Quantum Max Cut on a polyhedron of 3 triangles, 3 quadrilaterals and 3 pentagons, with weights

On 11 qubits, hᵢⱼ = (1 − SWAPᵢⱼ)/2 projects on a singlet. Bound the top eigenvalue λ of Σ w hᵢⱼ over the 18 edges:
w = 3 on 1–2, 4–9, 5–6, 7–8, 9–10
w = 2 on 1–9, 2–3, 3–4, 3–9, 7–11, 8–9, 9–11, 10–11
w = 1 on 1–8, 2–6, 4–5, 5–10, 6–7

Bounds are rounded outwards (lower ones down, upper ones up). Percentages come from the printed bounds, and the share of λ that the matching achieves is rounded down.

Any state's score bounds λ from below. A maximum cut, {1,3,4,6,8,10,11} | {2,5,7,9}, misses 1–8, 3–4, 10–11, and scores 31/2 as a product state. Singlets on the matching 1–2, 3–4, 5–6, 7–8, 9–10 leave 1/4 on the other edges, and score 14 + 22/4 = 19.5.

From above, a star of d edges has Σh ≤ (d+1)/2, so the positive parts of 2⟨h⟩ − 1 form a fractional matching. Its dual, yᵢ + yⱼ ≥ w with y = 3 on {5}, 3/2 on {1,2,4,7,8,9,10} and 1/2 on {3,11} (0 elsewhere), gives λ ≤ (36 + 14.5)/2 = 25.25.

Squares of Hermitian operators are nonnegative, and expand by h² = h and {hᵢⱼ, hᵢₖ} = (hᵢⱼ + hᵢₖ − hⱼₖ)/2. Images are under (1 8)(2 7)(3 11)(4 10).
  (7 − 5h₁,₂ − 3h₂,₃ − h₂,₆)² = 49 − 35h₁,₂ − 24h₂,₃ − 9h₂,₆ − 7.5h₁,₃ − 2.5h₁,₆ − 1.5h₃,₆, weight 20, 2 images
  (4 − (h₄,₅ + h₅,₁₀) − 3h₅,₆)² = 16 − 5(h₄,₅ + h₅,₁₀) − 12h₅,₆ − 1.5(h₄,₆ + h₆,₁₀) − 0.5h₄,₁₀, weight 48
  (4 − (h₂,₆ + h₆,₇) − 3h₅,₆)² = 16 − 5(h₂,₆ + h₆,₇) − 12h₅,₆ − 1.5(h₂,₅ + h₅,₇) − 0.5h₂,₇, weight 12
  (6 − 3(h₁,₉ + h₈,₉) − 2(h₄,₉ + h₉,₁₀))² = 36 − 16.5(h₁,₉ + h₈,₉) − 12(h₄,₉ + h₉,₁₀) − 3(h₁,₄ + h₁,₁₀ + h₄,₈ + h₈,₁₀) − 4.5h₁,₈ − 2h₄,₁₀, weight 20
  (3 − 2(h₁,₈ + h₁,₉ + h₈,₉))² = 9 − 6(h₁,₈ + h₁,₉ + h₈,₉), weight 25
  (3 − 2(h₃,₄ + h₃,₉ + h₄,₉))² = 9 − 6(h₃,₄ + h₃,₉ + h₄,₉), weight 80, 2 images
The weighted sum is ≥ 0, with constant 2×20×49 + 48×16 + 12×16 + 20×36 + 25×9 + 2×80×9 = 5305. Dropping non-edges, each coefficient of −h should reach 240w:
  1–2, 7–8: 20×35 = 700, short by 20 each
  1–8: 20×4.5 + 25×6 = 240
  1–9, 8–9: 20×16.5 + 25×6 = 480
  2–3, 7–11: 20×24 = 480
  2–6, 6–7: 20×9 + 12×5 = 240
  3–4, 10–11: 80×6 = 480
  3–9, 9–11: 80×6 = 480
  4–5, 5–10: 48×5 = 240
  4–9, 9–10: 20×12 + 80×6 = 720
  5–6: 48×12 + 12×12 = 720
Since h ≤ 1, λ ≤ (5305 + 40)/240 < 22.2709.

Diagonalization certifies 20.5746 ≤ λ ≤ 20.5747. Measured from the lower end, the stars are 23% off and these squares 8.2%. At level k of a hierarchy, a semidefinite program finds the best sum of squares of degree-k polynomials in Paulis or swaps:
  Pauli level 1 (31 moments): λ ≤ 28.7198, 40% off
  swap level 1 (541 moments, 0.1 s): λ ≤ 21.1376, 2.7% off
  Pauli level 2 (541 moments, 0.3 s): λ ≤ 20.8139, 1.2% off
  swap level 1 plus products of two edges (2366 moments, 8 s): λ ≤ 20.5771, 0.012% off

Uncertified ⟨h⟩ at swap level 1 (in brackets, the top eigenstate), for one edge of each symmetry class: 0.84 (0.85) on 1–2, 0.36 (0.36) on 1–8, 0.48 (0.41) on 1–9, 0.57 (0.59) on 2–3, 0.38 (0.33) on 2–6, 0.62 (0.48) on 3–4, 0.27 (0.35) on 3–9, 0.42 (0.37) on 4–5, 0.60 (0.60) on 4–9, 0.92 (0.95) on 5–6. The relaxation puts 4.063 on the 10 pairs within {1,2,3,4,9}, where a total spin ≥ 1/2 allows (5 − 1)(5 + 3)/8 = 4. That constraint with its symmetry images gives 21.0790, closing 10% of the gap.

Total spin 11/2 scores 0. For each lower total spin S, the top eigenvalue, and its bound from swap level 1 with ⟨hS²⟩ = S(S+1)⟨h⟩ imposed:
  S = 9/2, irrep [10,1], dimension 11 − 1 = 10: 8.440; bound 8.441
  S = 7/2, irrep [9,2], dimension 55 − 11 = 44: 13.005; bound 13.319
  S = 5/2, irrep [8,3], dimension 165 − 55 = 110: 16.945; bound 17.518
  S = 3/2, irrep [7,4], dimension 330 − 165 = 165: 20.146; bound 20.363
  S = 1/2, irrep [6,5], dimension 462 − 330 = 132: 20.575; bound 21.106
Only S = 1/2 has a bound reaching λ.

By the printed squares alone, the matching achieves 19.5/22.2709 ≥ 87.5% of λ.